Contact forces on a line: energy bounds for AAABC with masses 6 : 3 : 1

Particles on a continuous line, at zero total momentum, have H = Σpᵢ²/2mᵢ − Σgᵢⱼ δ(xᵢ − xⱼ), with ħ = 1, masses m_A = 6, m_B = 3 and m_C = 1, and couplings g_AA = 2, g_AB = 3, g_AC = 1 and g_BC = 0. Like particles are bosons. Bound the bottom E of the spectrum of AAABC, and test its stability.

Bounds given as decimals are rounded outwards (lower ones down, upper ones up), and decimal values of ε down. Percentages come from the printed numbers.

Pairs. If the kinetic energy is shared out as Σaᵢⱼpᵢⱼ², with pᵢⱼ conjugate to xᵢ − xⱼ, each attractive pair contributes at least −g²/4a. With μ the reduced mass, the naive a = 1/(8μ) drops the pairs' overall motion, and Hall and Post's a = (mᵢ + mⱼ)/(2μΣm) does not. Their optimized version also mixes spectators' momenta into each pᵢⱼ (particles are numbered alphabetically). Percentages are gaps to the best upper bound, relative to its size.
The attractive pairs AA, AB and AC get a = (1/24, 1/16, 7/48) and E ≥ 3 × (−24) + 3 × (−36) + 3 × (−12/7) = −1296/7 (134%), or a = (1/11, 9/88, 49/264) and E ≥ 3 × (−11) + 3 × (−22) + 3 × (−66/49) = −5049/49 (30%). With p₁₂ = (p₁ − p₂)/2, p₁₄ = (p₁ − p₄)/2 + (2/29)(p₂ + p₃) + (7/58)p₅ and p₁₅ = (p₁ − p₅)/2 + (99/208)(p₂ + p₃) + (249/520)p₄, the shares can be a = (0.07935, 0.1276, 0.1802), rounded down, and E ≥ −94.87 (20%).

Orderings. Cut space into the orderings of the particles, and split each contact's g into shares y and y′ for the two orderings that meet there. In one ordering, give the particles numbers u that step up by y from left to right. Completing the squares |∂ᵢΨ + 2mᵢuᵢΨ|², with Σmu shifted to 0, absorbs those shares and leaves the energy ε = −2[Σmu² − (Σmu)²/Σm], so E ≥ min ε. One choice is y = g/2. Another is Barta's, 2mᵢuᵢ = −∂ᵢ ln ψ for ψ = exp(−Σκᵢⱼ|xᵢ − xⱼ|) with κ = μg, and then ε is ψ's local energy. Mirror images are counted together.
Here κ = 6 (AA), 6 (AB), 6/7 (AC) and 0 (BC).
ordering | ε for y = g/2 | 2mu from ψ | its ε
AAABC | −714/11 | −132/7, −48/7, 36/7, 18, 18/7 | −4560/49
AAACB | −426/11 | −132/7, −48/7, 36/7, 18/7, 18 | −4560/49
AABAC | −1338/11 | −132/7, −48/7, 6, 120/7, 18/7 | −3300/49
AABCA | −714/11 | −132/7, −48/7, 6, 6/7, 132/7 | −3408/49
AACAB | −618/11 | −132/7, −48/7, 6/7, 48/7, 18 | −4500/49
AACBA | −618/11 | −132/7, −48/7, 6/7, 6, 132/7 | −3408/49
ABAAC | −1293/11 | −132/7, −6, 36/7, 120/7, 18/7 | −3216/49
ABACA | −1218/11 | −132/7, −6, 36/7, 6/7, 132/7 | −3324/49
ACAAB | −633/11 | −132/7, −6/7, −36/7, 48/7, 18 | −4416/49
BAAAC | −690/11 | −18, −48/7, 36/7, 120/7, 18/7 | −4308/49
Halving is limited by AABAC, where u = (0, 1, 5/2, 4, 9/2) and E ≥ −2[141 − 42²/22] = −1338/11 (54%). Barta's choice is limited by AAABC, and gives E ≥ −4560/49 (18%).

Best shares. Maximizing min ε, with y + y′ ≥ g at each contact, is a convex problem, whose solution is rounded here. The last column compares its multipliers with the orderings' probabilities in the best one-term trial state, each rounded so that they add up to 1.
ordering | y | ε | probability
AAABC | 1, 1, 2.188, −1.436 | −79.48 | 0.224 / 0.211
AAACB | 1, 1, 0.752, 1.436 | −79.48 | 0.035 / 0.033
AABAC | 1, 1.505, 0.812, −0.252 | −79.48 | 0.183 / 0.191
AABCA | 1, 1.671, −0.563, 1.252 | −79.51 | 0.025 / 0.026
AACAB | 1, 0.907, 0.248, 2.052 | −79.43 | 0.027 / 0.025
AACBA | 1, 0.908, 0.563, 0.948 | −79.46 | 0.020 / 0.022
ABAAC | 0.825, 1.495, 1, −0.122 | −79.47 | 0.186 / 0.199
ABACA | 0.914, 1.329, 0.092, 1.122 | −79.46 | 0.026 / 0.027
ACAAB | 1.076, 0.093, 1, 2.086 | −79.52 | 0.034 / 0.032
BAAAC | 2.175, 1, 1, −0.076 | −79.47 | 0.240 / 0.234
So E ≥ −79.52, and with six decimals in y, E ≥ −79.48 (0.39%, 0.1 s).

Upper bounds. The state exp(−Σ c × gap between neighbours) is continuous if each rate c depends only on the two groups that the gap separates, and an ordering then has weight Π1/c, as does its mirror image.
Barta's ψ has c = 132/7 (A|AABC), 18 (B|AAAC), 18/7 (C|AAAB), 180/7 (AA|ABC), 174/7 (AB|AAC), 138/7 (AC|AAB) and 144/7 (BC|AAA), and the weighted mean of its ε gives E ≤ −78.75. Rates (20, 17, 2.7, 26, 25, 21, 19) give −78.97, and a sum of six such terms gives −79.17 (9.9 s).

Result. The same method bounds the fragments, whose energies are the break-up thresholds. For the whole cluster, −79.48 ≤ E ≤ −79.17. The thresholds obey E(AAAB) ≥ −75.74, E(AABC) ≥ −33.99, E(AAB) + E(AC) ≥ −32.72 and E(AAAC) ≥ −27.58, and the rest are no lower than the last, so AAABC is stable by at least 3.4.